Inner projections for two particles on a 3-sphere, with softened dipolar repulsion

Two spin-½ fermions on the surface of a 3-sphere in ℝ⁴ have H = −½(∇₁² + ∇₂²) + V, with V = 50/(1 + r³) along the chord r, for unit radius. E is the lowest level of symmetry ¹Fᵉ, whose states are functions of r times (ζ₁z₂ − ζ₂z₁)(ζ₁² − ζ₂²), with ζ = x + iy.

Bounds are rounded outwards (lower ones down, upper ones up). Gaps come from the printed numbers.

Write the state as f(r) times the free state with orbital momenta 1 and 3. On f, H = 9 + K + V, and means ⟨…⟩ have the weight r⁶(4 − r²)^(5/2) on [0, 2]. Here Krᵏ = ¼k(k + 12) rᵏ − k(k + 5) rᵏ⁻², so Kr² = −14 + 7r² and Kr³ = −24r + (45/4)r³. Its levels are 0, 7, 16, 27, … ⟨Krᵏ⟩ = 0 and ⟨r⟩ = μ = (65536/15015)/π ≈ 1.389328 give ⟨r²⟩ = 2, ⟨r³⟩ = (32/15)μ, ⟨r⁴⟩ = 9/2, ⟨r⁵⟩ = (256/51)μ, ⟨r⁶⟩ = 11, ⟨r⁷⟩ = (4096/323)μ, ⟨r⁸⟩ = 143/5 and ⟨r⁹⟩ = (32768/969)μ.

Schwarz's inequality gives V ≥ |g⟩⟨g|/⟨g²/V⟩ for any g. Choosing g = (K − ε)f makes this weaker repulsion solvable: it lifts as many of K's levels above ε as the quadratic form G = ⟨fg⟩ + ⟨g²/V⟩ has negative directions. Try f = 1, with Kf = 0 and 1/V = (1 + r³)/50:
⟨(1 + r³)f²⟩ = ⟨1 + r³⟩ = 1 + (32/15)μ.
So G ≈ 0.079278ε² − ε, negative from 0 to 12.614. K's next level is 7, so this proves only E − 9 ≥ 7.

At ε = 11.68, two levels must be lifted:
f = 1 − 0.22r² − 0.13r³
g = −8.6 + 3.12r + 1.0296r² + 0.0559r³
⟨fg⟩ ≈ −0.9208
⟨g²/V⟩ ≈ 0.3457;
f = 1 − 2.7r² + 3.6r³
g = 26.12 − 86.4r + 12.636r² − 1.548r³
⟨fg⟩ ≈ ⟨26.12 − 86.4r − 57.888r² + 325.764r³ − 345.1572r⁴ + 49.6692r⁵ − 5.5728r⁶⟩ ≈ −512.2834
⟨g²/V⟩ ≈ ⟨13.645088 − 90.27072r + 162.50129r² − 31.642278r³ − 81.727462r⁴ + 161.71887r⁵ − 45.23944r⁶ + 8.5432579r⁷ − 0.78242112r⁸ + 0.04792608r⁹⟩ ≈ 512.2397.
G ≈ [[−0.5751, 0.00877], [0.00877, −0.0437]] is negative definite, so E − 9 ≥ 11.68. Bazley's projection on 1, 2, 4 and 8 of K's eigenfunctions gives 7.000, 11.642, 11.6815017 and 11.681505453.

Building f from the first n of 1, r², r³, …, with Rayleigh–Ritz in the same, encloses E − 9. Gaps are relative to V's shift of this level, about 11.7.
n | lower | upper | gap | time
2 | 11.64 | 11.82 | 1.5% | 10 ms
3 | 11.6808 | 11.6824 | 0.014% | 10 ms
4 | 11.681455 | 11.681538 | 0.00071% | 20 ms
6 | 11.68150524 | 11.68150554 | 2.6×10⁻⁶% | 20 ms
8 | 11.68150545880 | 11.68150545951 | 6.1×10⁻⁹% | 40 ms
So 20.68150545880 ≤ E ≤ 20.68150545951.